Proving the ground-state spin of a ligand-bridged pair of spin-1 ions, with an extra electron as the hopping varies

The cluster has five orbitals and seven electrons, with model parameters in eV:
- ions A and B: orbitals d₁ and d₂ at ε = −3.4; U = 4, J = 0.8
- ligand L: orbital p at ε = −4; U = 4
Each atom has Σ εᵢnᵢ + U Σ nᵢ↑nᵢ↓, plus Kanamori's (U − 5J/2)nᵢnⱼ − 2J Sᵢ·Sⱼ + J(c†ᵢ↑c†ᵢ↓cⱼ↓cⱼ↑ + h.c.) for each pair of its orbitals. The hopping −t Σσ (c†ᵢσ cⱼσ + h.c.) has t = 1 for A(d₁)–L(p) and B(d₁)–L(p).

Let H(λ) be this Hamiltonian with every hopping multiplied by λ. E(S) is the finite model's lowest energy with seven electrons and total spin S. Which spin is lowest at each point of 0.6 ≤ λ ≤ 1.2?

Lower bounds are rounded down, intervals where the spin is proved are rounded inwards, and those that contain a crossing outwards. Percentages come from the printed intervals.

Values on a grid prove nothing in between, but each E is a minimum of functions linear in λ, and so is concave. It therefore lies above the chord through any two lower bounds, between their points, and below the straight line ⟨H(λ)⟩ of any one trial state, whose slope is that state's hopping energy per unit λ. The lower bounds below come from verified Cholesky factorizations (the numbers of multiplets are 40 for S = 1/2 and 10 for S = 3/2; 0.04 s in all), and the lines from the lowest state at each point, rounded upwards.

λ | E(1/2) ≥ | line above E(1/2) | E(3/2) ≥ | line above E(3/2)
0.6 | −11.6029 | −11.1892 − 0.6894λ | −11.6234 | −11.2055 − 0.6963λ
0.8 | −11.7655 | −11.0158 − 0.937λ | −11.7789 | −11.0975 − 0.8515λ
0.9 | −11.8654 | −10.9101 − 1.0613λ | −11.8673 | −11.0437 − 0.9149λ
0.92 | −11.8869 | −10.8877 − 1.086λ | −11.8857 | −11.0331 − 0.9266λ
1.2 | −12.2382 | −10.5373 − 1.4173λ | −12.1650 | −10.8933 − 1.0596λ

The lines above E(1/2) from λ = 0.92 and 1.2 meet at λ ≈ 1.05765, at a height of −12.0363. The rival chord, under E(3/2), is at −12.0230 there and clears both ends too, so S = 1/2 on that whole interval. Between λ = 0.8 and 0.9, the chord under E(1/2) minus the line −11.0975 − 0.8515λ above E(3/2) goes from 0.0132 to −0.00155, which gives S = 3/2 from 0.8 up to 0.889. Between λ = 0.92 and 0.9, the chord under E(3/2) minus the line −10.8877 − 1.086λ above E(1/2) goes from 0.00112 to −0.0022, which gives S = 1/2 from 0.92 down to 0.9133. The points were chosen one at a time, each near the middle of a long stretch that was still open. Using every interval's chords and the lines from its two ends, they decide this much:

point added | proved | share of the range left open
0.6 and 1.2 | S = 3/2 on (0.6, 0.656); S = 1/2 on (1.059, 1.2) | 67%
0.8 | S = 3/2 on (0.6, 0.839); S = 1/2 on (1.039, 1.2) | 33%
0.9 | S = 3/2 on (0.6, 0.905); S = 1/2 on (0.93, 1.2) | 4.2%
0.92 | S = 3/2 on (0.6, 0.911); S = 1/2 on (0.9133, 1.2) | 0.38%

The quartet and the doublet cross somewhere in 0.9110 ≤ λ ≤ 0.9133. At λ = 0.92 their lines' slopes are −0.9266 and −1.086, so raising λ favours the doublet.